Valence bonds for a Heisenberg magnet on a graph of five sites and five bonds

Site i has spin sᵢ and spin vector Sᵢ (ħ = 1). Enclose the lowest level E₀ of total spin 1/2, for
  (a) H = S₁·S₂ + S₂·S₃ + S₂·S₄ + S₂·S₅ + 5S₄·S₅, with all spins 1/2
  (b) H = S₁·S₂ + S₂·S₃ + S₂·S₄ + S₂·S₅ + S₄·S₅, with all spins 1/2
  (c) H = 3S₁·S₂ + 3S₂·S₃ + 3S₂·S₄ + S₂·S₅ + 3S₄·S₅, with all spins 1/2
  (d) H = S₁·S₂ + S₂·S₃ + S₂·S₄ + S₂·S₅ + 2S₄·S₅, with all spins 1/2

Bounds, including those on percentages, are rounded outwards (lower ones down, upper ones up). Percentages come from the rounded numbers as printed.

(a) Let (i j) be the singlet ↑ᵢ↓ⱼ − ↓ᵢ↑ⱼ, and let the unpaired spin point up. A basis is a = (1 2)(3 4), b = (2 3)(4 5), c = (1 2)(4 5), d = (1 4)(2 3), e = (2 5)(3 4). The operator Tᵢⱼ = ½ − 2Sᵢ·Sⱼ is 1 minus the swap, and crossed bonds reduce by (1 3)(2 4) = (1 2)(3 4) + (1 4)(2 3) and (1 3)↑₂ = (1 2)↑₃ + (2 3)↑₁. It turns a, b, c, d, e into
  T₁₂: 2a, −c, 2c, −a, −a
  T₂₃: −d, 2b, −b, 2d, −b
  T₂₄: a + d, b + e, −a − b − d − e, a + d, b + e
  T₂₅: −e, −e, a + b + c + d + e, a + b + c + d + e, 2e
  T₄₅: −c, 2b, 2c, −b, −b
Here H = 9/4 + K/2 with K = −T₁₂ − T₂₃ − T₂₄ − T₂₅ − 5T₄₅, and
  Ka = −3a + 5c + e
  Kb = −13b + c
  Kc = b − 13c
  Kd = −a + 4b − c − 4d − e
  Ke = a + 5b − 3e

The characteristic polynomial is x⁵ + 36x⁴ + 460x³ + 2544x² + 6208x + 5376 = (x + 2)(x + 4)²(x + 12)(x + 14). The lowest root is −14. Hence E₀ = −19/4 = −4.75. The best single pairing, (1 2)(4 5), has −9/2, so resonance supplies about 5.3% of E₀. An eigenvector is −b + c.

(b) Here H = 5/4 + K/2 with K = −T₁₂ − T₂₃ − T₂₄ − T₂₅ − T₄₅, and
  Ka = −3a + c + e
  Kb = −5b + c
  Kc = b − 5c
  Kd = −a − c − 4d − e
  Ke = a + b − 3e

The characteristic polynomial is x⁵ + 20x⁴ + 156x³ + 592x² + 1088x + 768 = (x + 2)(x + 4)³(x + 6). The lowest root is −6. Hence E₀ = −7/4 = −1.75. The best single pairing, (1 2)(4 5), has −3/2, so resonance supplies about 14% of E₀. An eigenvector is −b + c.

(c) Here H = 13/4 + K/2 with K = −3T₁₂ − 3T₂₃ − 3T₂₄ − T₂₅ − 3T₄₅, and
  Ka = −9a + 3c + e
  Kb = −15b + 3c − 2e
  Kc = 2a + 5b − 13c + 2d + 2e
  Kd = −a + 2b − c − 10d − e
  Ke = 3a + 3b − 5e

The characteristic polynomial is x⁵ + 52x⁴ + 1036x³ + 9864x² + 44640x + 76032 = (x + 8)(x + 12)(x³ + 32x² + 300x + 792). At x = −17.32 − u, x³ + 32x² + 300x + 792 is −(u³ + 19.96u² + 91.4672u + 0.258…), which has no zero for u ≥ 0, and at x = −17.31 it has the other sign, about 0.65. The factor x + 12 vanishes at −12 and x + 8 vanishes at −8. So the lowest root lies between −17.32 and −17.31. Hence −5.41 ≤ E₀ ≤ −5.405. The best single pairing, (2 3)(4 5), has −9/2, so resonance supplies between 16% and 17% of E₀.

(d) Here H = 3/2 + K/2 with K = −T₁₂ − T₂₃ − T₂₄ − T₂₅ − 2T₄₅, and
  Ka = −3a + 2c + e
  Kb = −7b + c
  Kc = b − 7c
  Kd = −a + b − c − 4d − e
  Ke = a + 2b − 3e

The characteristic polynomial is x⁵ + 24x⁴ + 220x³ + 960x² + 1984x + 1536 = (x + 2)(x + 4)²(x + 6)(x + 8). The lowest root is −8. Hence E₀ = −5/2 = −2.5. The best single pairing, (1 2)(4 5), has −9/4, so resonance supplies about 10% of E₀. An eigenvector is −b + c.